Inner projections for two electrons on a ring, with screened Coulomb repulsion

Two spin-polarized electrons on a ring have H = ½(p₁² + p₂²) + V, with V = 10/(0.25r + r³) along the chord r, for unit radius. E is the lowest level with total angular momentum 0.

Bounds are rounded outwards (lower ones down, upper ones up). Gaps come from the printed numbers.

Write the state as f(r) times the free state with momenta −1 and 1. On f, H = 1 + K + V, and means ⟨…⟩ have the weight r²(4 − r²)^(1/2) on [0, 2]. Here Krᵏ = ¼k(k + 4) rᵏ − k(k + 1) rᵏ⁻², so Kr = −2/r + (5/4)r and Kr² = −6 + 3r². Its levels are 0, 3, 8, … ⟨Krᵏ⟩ = 0 and ⟨r⟩ = μ = (64/15)/π ≈ 1.358122 give ⟨r⁻¹⟩ = (5/8)μ, ⟨r²⟩ = 2, ⟨r³⟩ = (16/7)μ, ⟨r⁴⟩ = 5, ⟨r⁵⟩ = (128/21)μ, ⟨r⁶⟩ = 14 and ⟨r⁷⟩ = (4096/231)μ.

Schwarz's inequality gives V ≥ |g⟩⟨g|/⟨g²/V⟩ for any g. Choosing g = (K − ε)f makes this weaker repulsion solvable: it lifts as many of K's levels above ε as the quadratic form G = ⟨fg⟩ + ⟨g²/V⟩ has negative directions. Try f = 1 + 20r, with Kf = −40/r + 25r and 1/V = (0.25r + r³)/10:
⟨f²⟩ = ⟨1 + 40r + 400r²⟩ = 1 + 40μ + 800 = 801 + 40μ
⟨f Kf⟩ = ⟨−40/r − 800 + 25r + 500r²⟩ = −25μ − 800 + 25μ + 1000 = 200
⟨(0.25r + r³)f²⟩ = ⟨(1/4)r + 10r² + 101r³ + 40r⁴ + 400r⁵⟩ = (1/4)μ + 20 + (1616/7)μ + 200 + (51200/21)μ = 220 + (224213/84)μ
⟨(0.25r + r³)f Kf⟩ = ⟨−10 − 200r − (135/4)r² − 675r³ + 25r⁴ + 500r⁵⟩ = 95/2 + (27400/21)μ
⟨(0.25r + r³)(Kf)²⟩ = ⟨400/r + 1100r − (7375/4)r³ + 625r⁵⟩ = 250μ + 1100μ − (29500/7)μ + (80000/21)μ = (19850/21)μ.
So G ≈ 328.37 − 1219.2ε + 384.51ε², negative from 0.297 to 2.874. Hence E − 1 ≥ 2.873.

At ε = 2.939, one level must be lifted:
f = 1 − 4.5r + 7.1r²
g = 9/r − 45.539 + 7.6005r + 0.4331r²
⟨fg⟩ ≈ ⟨9/r − 86.039 + 276.426r − 357.096r² + 52.0146r³ + 3.07501r⁴⟩ ≈ −240.328
⟨g²/V⟩ ≈ ⟨2.025/r − 20.4926 + 63.3652r − 99.0813r² + 221.519r³ − 68.2797r⁴ + 1.83686r⁵ + 0.658355r⁶ + 0.0187576r⁷⟩ ≈ 240.254.
G ≈ −0.074 < 0, so E − 1 ≥ 2.939. Bazley's projection on 1, 2, 4, 8 and 16 of K's eigenfunctions gives 2.903, 2.9307, 2.93924, 2.9401791 and 2.940185280.

Building f from the first n of 1, r, r², …, with Rayleigh–Ritz in the same, encloses E − 1. Gaps are relative to V's shift of this level, about 2.94.
n | lower | upper | gap | time
2 | 2.90 | 3.22 | 11% | 50 ms
3 | 2.9396 | 2.9412 | 0.054% | 10 ms
4 | 2.93985 | 2.94048 | 0.021% | 10 ms
6 | 2.9401826 | 2.9401858 | 0.00011% | 20 ms
8 | 2.94018502 | 2.94018537 | 1.2×10⁻⁵% | 40 ms
12 | 2.94018528383 | 2.94018528427 | 1.5×10⁻⁸% | 70 ms
So 3.94018528383 ≤ E ≤ 3.94018528427.